Moment hierarchy for a compass–Heisenberg-type model on an eight-coordinated tetragonal net, K = (1, 1), J = −0.3

Spins 1/2 with Pauli matrices σ = (X, Y, Z) sit on an infinite eight-coordinated tetragonal net. Its 3D cell has two sites (A1, A2), and A2(0,0,1) is A2 shifted by (0,0,1) cells. Each cell's eight bonds form two symmetry classes:
class 1, K₁ = 1: x-bonds A1–A2(0,0,1), A1–A2(−1,0,−1), A1–A2(0,1,−1), A1–A2(−1,1,1) (making separate nets)
class 2, K₂ = 1: y-bonds A1–A2, A1–A2(−1,0,0), A1–A2(0,1,0), A1–A2(−1,1,0) (making sheets)
H = Σ K σᵞᵢσᵞⱼ + J Σ σᵢ·σⱼ counts each bond once, with J = −0.3. Here γ is the bond's own axis. Bound the ground-state energy per site, e.

Bounds and proved ranges are rounded outwards (lower ends down, upper ends up). Gaps and percentages come from the printed numbers.

Let k₁, k₂ be the means of ⟨σᵞσᵞ⟩ over each class and c₁, c₂ those of ⟨σ·σ⟩ over each class. Then e = 2k₁ + 2k₂ − 0.6 c₁ − 0.6 c₂. One bond is diagonal in Bell states, with levels −0.1, −1.3, 0.7, 0.7. Term by term, e ≥ −4 × 1.3 = −5.2000.

Any state bounds e from above. These repeat a unit along the given cell vectors, perhaps with commuting or disjoint gates on top, so that interval arithmetic can evaluate them on the infinite lattice.
optimized unit | repeated by | e ≤
four unentangled spins | (1,0,0) (0,1,0) (0,0,2) | −2 + 10⁻⁶
four spins with 16 commuting gates exp(−iθSᶻSᶻ), one a bond, in local axes | (1,0,0) (0,1,0) (0,0,2) | −2.1807
one 16-site cluster | (1,1,0) (1,−1,2) (1,−1,−2) | −2.1023
one 16-site cluster joined by four 4-site gates | (1,1,0) (1,−1,2) (1,−1,−2) | −2.1414

The matrix ⟨P†Q⟩ over any list of operators is positive semidefinite in every state. A ground state averaged over symmetries keeps its energy, so entries can be equated under translations and 16 point operations, and many vanish or coincide by spin symmetries and time reversal. Optimizing over the remaining entries, or moments, is a semidefinite program, whose dual certificate is verified in interval arithmetic. The list is centred on A1, with 1 included, and reach is the sum of an operator's sites' distances from the centre, in bonds. For example, with A1, A2(0,0,1), A2, A2(−1,0,−1) as sites 0 to 3, the matrix's real part includes
P \ Q | X₀ | X₁ | X₂ | iZ₀Y₂ | iZ₀Y₃
X₀ | 1 | k₁ | ⟨X₀X₂⟩ | k₂ | ⟨Y₀Y₃⟩
X₁ | k₁ | 1 | ⟨X₁X₂⟩ | 0 | 0
X₂ | ⟨X₀X₂⟩ | ⟨X₁X₂⟩ | 1 | −⟨Z₀Z₂⟩ | 0
iZ₀Y₂ | k₂ | 0 | −⟨Z₀Z₂⟩ | 1 | ⟨Y₂Y₃⟩
iZ₀Y₃ | ⟨Y₀Y₃⟩ | 0 | 0 | ⟨Y₂Y₃⟩ | 1

rung | operators added (how many) | moments | e ≥ | relative gap to −2.1807 | uncertified k₁, k₂, c₁, c₂ | seconds
1 | X, Y, Z to reach 1 (27); H's own bond strings to reach 1 (24) | 24 | −2.5574 | 17% | −0.53, −0.53, 0.38, 0.38 | <0.1
2 | X, Y, Z to reach 3 (369); H's own bond strings to reach 3 (192) | 1392 | −2.5574 | 17% | −0.53, −0.53, 0.38, 0.38 | 2
3 | other Pauli strings on bonds to reach 1 (48) | 1392 | −2.2895 | 5.0% | −0.53, −0.53, 0.13, 0.14 | 2
4 | other Pauli strings on bonds to reach 3 (384) | 2820 | −2.2605 | 3.7% | −0.54, −0.53, 0.10, 0.12 | 10

Starting from rung 3's −2.2895, each group of operators is either dropped or extended by one shell:
operators | e ≥ if dropped | next reach (how many) | moments | e ≥ if extended
X, Y, Z | −2.5574 | not run | – | –
H's own bond strings | −2.2895 | not run | – | –
other Pauli strings on bonds | −2.5574 | 3 (384) | 2820 | −2.2605

Rung 4 raises the −5.2000 found by hand to −2.2605, with a separate certificate that isn't printed. So −2.2605 ≤ e ≤ −2.1807, which is 0.1807 to 0.2605 below the unentangled state's −2. Diagonalizing 16 sites with periods (2,0,0) (0,2,0) (0,0,2) gives an uncertified −2.3043, which the lower bound rules out for the infinite lattice. Minimizing and maximizing a mean under rung 3 and e ≤ −2.1807 bounds it too.
symmetry-averaged mean | rung 4, uncertified | best trial state | proved range
k₁ | −0.536 | −0.915 | −0.962 to −0.079
k₂ | −0.529 | −0.124 | −0.962 to −0.079
c₁ | 0.099 | −0.753 | not run
c₂ | 0.119 | 0.924 | −0.879 to 0.972

At other values of J, rung 3 and a state with commuting gates, its repeating unit and angles chosen afresh for each row, give these bounds, beside the rung's uncertified means:
J | e ≥ | e ≤ | relative gap | k₁ | k₂ | c₁ | c₂
−0.9 | −3.7847 | −3.7548 | 0.80% | −0.09 | −0.09 | 0.95 | 0.95
−0.7 | −3.0472 | −2.9960 | 1.7% | −0.14 | −0.14 | 0.88 | 0.88
−0.5 | −2.4792 | −2.2649 | 9.5% | −0.41 | −0.41 | 0.41 | 0.41
−0.1 | −2.2219 | −2.1309 | 4.3% | −0.57 | −0.54 | −0.01 | 0.05
0.1 | −2.6654 | −2.5544 | 4.3% | −0.57 | −0.54 | −1.10 | −1.12
0.5 | −4.5292 | −4.3293 | 4.6% | −0.54 | −0.54 | −1.19 | −1.19